Freezing one spin at a time: a lower bound for an acyclic C₇H₉ anion in the Hubbard model

The neutral parent is C₇H₉, with the SMILES [CH2]C(=C)C(=C)C=C. Its seven carbons, numbered in that order, have one π orbital each, and the six bonds are 1–2–3, 4–5, 6–7, 2–4 and 4–6. The Hamiltonian is H = −t Σ hᵢⱼ + U Σ nᵢ↑nᵢ↓, where hᵢⱼ = Σσ (c†ᵢσ cⱼσ + h.c.) hops along a bond. Here t = 1 and U = 2, so energies are in units of t.

We bound E₀, the lowest energy of this finite lattice model with eight π electrons, from below using only 7×7 matrices.

Bounds are rounded outwards (lower ones down, upper ones up), unless marked “about”. Gaps and percentages come from the printed numbers.

The Hückel levels are ±2.053, ±1.209, ±0.570 and 0, so eight free electrons close a shell below a gap of 0.570. Minimizing the one-body part and the interaction separately gives about −5.66. From above, the best determinant found, with Sᶻ = 1, gives −3.016 and a Lanczos vector of spin 0 over 1225 determinants gives E₀ ≤ −3.520, a correlation energy of 0.504.

Every multiplet has a state with four electrons of each spin. Write H = H↑ + H↓, where H↑ has the up spins' one-body terms and half of the interaction. The down electrons don't move in H↑ (a Falicov–Kimball model), so its minimum is found by freezing them on four atoms, raising those by 1, and filling the lowest four levels. H↓ has the same minimum. There are 35 patterns, in 25 symmetry classes, and all were bounded in interval arithmetic in <0.01 s. These are the lowest eight and the highest two. A bond is cut if just one of its ends holds a frozen electron.

frozen on | equivalent patterns | bonds cut | moving electrons there | energy ≥
{2, 4, 5, 6} | 1 | 3 | 1.55 | −2.0747
{2, 4, 6, 7} | 1 | 3 | 1.61 | −2.0331
{2, 4, 5, 7} | 1 | 4 | 1.62 | −2.0274
{2, 5, 6, 7} | 1 | 5 | 1.63 | −2.0263
{1, 2, 4, 7} | 2 | 4 | 1.61 | −1.9373
{1, 2, 5, 6} | 2 | 5 | 1.66 | −1.9145
{1, 4, 6, 7} | 2 | 3 | 1.65 | −1.8908
{1, 2, 4, 6} | 2 | 3 | 1.66 | −1.8869
{1, 3, 4, 5} | 1 | 4 | not unique | −1.4732
{1, 2, 3, 5} | 1 | 2 | not unique | −1.4642

With {2, 4, 5, 6} frozen, the filled levels are −1.319, −0.756 and 0 (twice), and the next is 1.305. Before rounding, the filled levels add up to the table's first energy, so E₀ ≥ 2×(−2.0747) = −4.1494. That closes 71% of the distance from −5.66 to the upper bound and leaves 125% of the correlation energy.

Nothing yet makes the frozen and the moving electrons share one density, as the two spins do at Sᶻ = 0 in any multiplet. Adding Σ wᵢ(nᵢ↑ − nᵢ↓) to H↑ and subtracting it from H↓ leaves H unchanged, and keeps the halves mirror images. A moving electron now pays wᵢ and a frozen one −wᵢ. The table gives mean densities per spin and atom for the pattern above, each rounded on its own, and tuned values of w, with w₁ = 0.

equivalent atoms | frozen | moving | trial state | w
1, 3 | 0 | 0.85 | 0.69 | 0
2 | 1 | 0.36 | 0.58 | −0.18
4 | 1 | 0.53 | 0.51 | −0.17
5 | 1 | 0.34 | 0.52 | −0.1
6 | 1 | 0.33 | 0.50 | −0.16
7 | 0 | 0.76 | 0.50 | −0.12

lowest patterns now | bonds cut | filled levels' sum ≥ | Σw over the pattern | energy ≥
{1, 2, 5, 6} | 5 | −2.2797 | −0.44 | −1.8397
{1, 2, 3, 4} | 2 | −2.1870 | −0.35 | −1.8370
{1, 2, 3, 6} | 3 | −2.1763 | −0.34 | −1.8363
{1, 2, 4, 7} | 4 | −2.3060 | −0.47 | −1.8360
{1, 4, 5, 7} | 4 | −2.2237 | −0.39 | −1.8337
{1, 4, 6, 7} | 3 | −2.2801 | −0.45 | −1.8301

So E₀ ≥ 2×(−1.8397) = −3.6794, and the gap shrinks by 75%, to 32% of the correlation energy. For other U and electron numbers N the same steps give:

U | N | a lowest pattern at w = 0 | bonds cut | E₀ ≥ | with tuned w | E₀ ≤ (determinant)
−4 | 8 | {1, 3, 4, 7} | 6 | −20.007 | −19.791 | −18.782
0.5 | 8 | {2, 4, 5, 6} | 3 | −6.696 | −6.536 | −6.478
4 | 8 | {2, 4, 5, 6} | 3 | −1.334 | −0.757 | 0.420
8 | 8 | {2, 4, 5, 6} | 3 | 3.423 | 4.065 | 5.491
16 | 8 | {2, 4, 5, 6} | 3 | 11.938 | 12.505 | 13.875
2 | 6 | {1, 3, 7} | 3 | −6.150 | −5.680 | −5.016
2 | 10 | {1, 2, 4, 6, 7} | 2 | −0.128 | 0.394 | 0.776